Three qubits on a chain with XX coupling, and one mode with transverse coupling

With Pauli matrices X, Y, Z and an untruncated oscillator a, in units of a's quantum,
H = 0.5(Z₁ + Z₂ + Z₃) + X₁X₂ + X₂X₃ + a†a + 0.8(X₁ − X₃)(a + a†).
Bound the ground energy E from below, by sums of squares and by constraints on the ground state's moments.

Bounds are rounded outwards (lower ones down, upper ones up). Gaps and percentages come from the printed numbers, unless stated otherwise.

H is real and commutes with Z₁Z₂Z₃(−1)^(a†a) and the relabelling (3 → 1, 1 → 3, a → −a). A Ritz state with up to 16 quanta gives E ≤ −3.208830, which is S ≈ 0.806 below the uncoupled level at −2.403. Dropping the square A†A with A = 0.8(X₁ − X₃) + a leaves −1.28 + 0.5(Z₁ + Z₂ + Z₃) + X₁X₂ + X₂X₃ + 1.28X₁X₃, so E ≥ −3.5461, a gap of 0.42 S.

Any other squares A†A may be dropped too, if what remains acts on the qubits alone. Letting A combine a, a† and qubit operators of the same symmetry gives −3.2742, closing 81% of that gap. Further terms in A, the best pair first, with the runners-up in brackets:
X₁Z₂X₃a and X₁Z₂X₃a†: −3.2183, 97% closed (in their place, the pair with X₁X₃a would reach about −3.2186 and that with Z₁Z₂Z₃a −3.2595).
Z₁Z₃a and Z₁Z₃a†: −3.2122, 99% closed (in their place, the pair with Y₁Z₂Y₃a would reach about −3.2122 and that with Y₁Y₃a −3.2122).

Pruned and rounded, such a certificate is H = R + Σ Qᵢⱼvᵢ†vⱼ, with Q positive semidefinite and given by its lower triangle:
v = (X₁ − X₃, i(Y₁ − Y₃), X₁Z₃ − Z₁X₃, i(Y₁Z₃ − Z₁Y₃), a, a†),
Q = [0.658; −0.201, 0.153; 0.036, −0.092, 0.075; −0.011, 0.008, −0.005, 0.001; 0.713, −0.098, −0.068, −0.005, 0.932; 0.087, −0.098, 0.068, −0.005, 0, 0.068].
Expanding reproduces H's terms with oscillators, here up to adjoints and relabelling:
X₁a: 0.713 + 0.087 = 0.8
a†a: 0.932 + 0.068 = 1
iY₁a: 0.098 − 0.098 = 0
X₁Z₃a: −0.068 + 0.068 = 0
iY₁Z₃a: 0.005 − 0.005 = 0
What remains is R = −1.842 + 0.5Z₂ + X₁X₂ + X₂X₃ + 0.95X₁X₃ + 0.412(Y₁Y₃ − Z₁Z₃), whose lowest eigenvalue gives E ≥ −3.292. This short version closes 75% of the first gap.

Allowing every A that is linear in the oscillator is the same as minimizing ⟨H⟩ over moments of degree 2 with all ⟨A†A⟩ ≥ 0, and gives −3.2110. An eigenstate also has ⟨[H, O]⟩ = 0, which that optimum violates. Of the most violated cases, these four gain most, with shares from unrounded bounds:
[H, X₁Z₂a] = −0.8Z₂ + 0.8X₁Z₂X₃ − 2iY₂a − X₁Z₂a + iY₁Z₂a − 2iX₁Y₂X₃a has the mean −0.0078. Imposed alone, it closes 2.9% of what is left.
[H, X₁a] = −0.8 + 0.8X₁X₃ − X₁a + iY₁a has the mean 0.0078. Imposed alone, it closes 2.9% of what is left.
[H, X₁X₂a²] = −1.6X₂a + 1.6X₁X₂X₃a − 2X₁X₂a² + i(X₁Y₂a² + Y₁X₂a²) has the mean −0.0092. Imposed alone, it closes 1.9% of what is left.
[H, iX₁Y₂a²] = −1.6iY₂a + 1.6iX₁Y₂X₃a − 2Z₂a² + X₁X₂a² − Y₁Y₂a² − 2iX₁Y₂a² − 2X₁Z₂X₃a² has the mean −0.012. Imposed alone, it closes 1.1% of what is left.
A ground state has ⟨O†[H, O]⟩ ≥ 0 as well, since O cannot lower its energy. One case limits the fourth moment:
O = a²: ⟨1.6(X₁a†²a − X₃a†²a) + 2a†²a²⟩ ≤ 0.

In the table O runs over the products whose commutator fits the degree, and ⟨Oᵢ†[H, Oⱼ]⟩ is a positive matrix. A row keeps the bound from a subset of its constraints if that came out higher.
constraints | moments | lower bound | gap/S | time
degree 2: squares | 59 | −3.2110 | 0.0027 | 20 ms
and [H, O] | 59 | −3.208911 | 1.0e-4 | 20 ms
and O†[H, O] | 59 | −3.208911* | 1.0e-4 | 0.2 s
degree 4: squares alone | 137 | −3.2110 | 0.0027 | 0.1 s
and O†[H, O] for O = a² | 137 | −3.20908 | 3.1e-4 | 0.1 s
and [H, O] | 137 | −3.208849 | 2.4e-5 | 0.1 s
and O†[H, O] | 137 | −3.208849* | 2.4e-5 | 3 s
*Proved, but the solver was too inaccurate to tell whether these constraints give more.
Squares of degree 4 alone gain nothing, as their quartic terms cannot cancel. The solver's residuals are bounded with the ground state's ‖aᵏψ‖ ≤ 1.6ᵏ, which follows from taking those powers for O.

With ⟨H⟩ held below the Ritz bound, the sixth row encloses these moments of the equal mixture of ground states:
moment | first row's optimum (uncertified) | proved
⟨Z₁⟩ | −0.305 | [−0.3013, −0.3007]
⟨Z₂⟩ | −0.965 | [−0.9711, −0.9707]
⟨X₁X₂⟩ | −0.068 | [−0.0588, −0.0582]
⟨X₁a⟩ | −1.383 | [−1.400, −1.397]
⟨a²⟩ | 2.213 | [2.236, 2.239]
⟨a†a⟩ | 2.138 | [2.168, 2.172]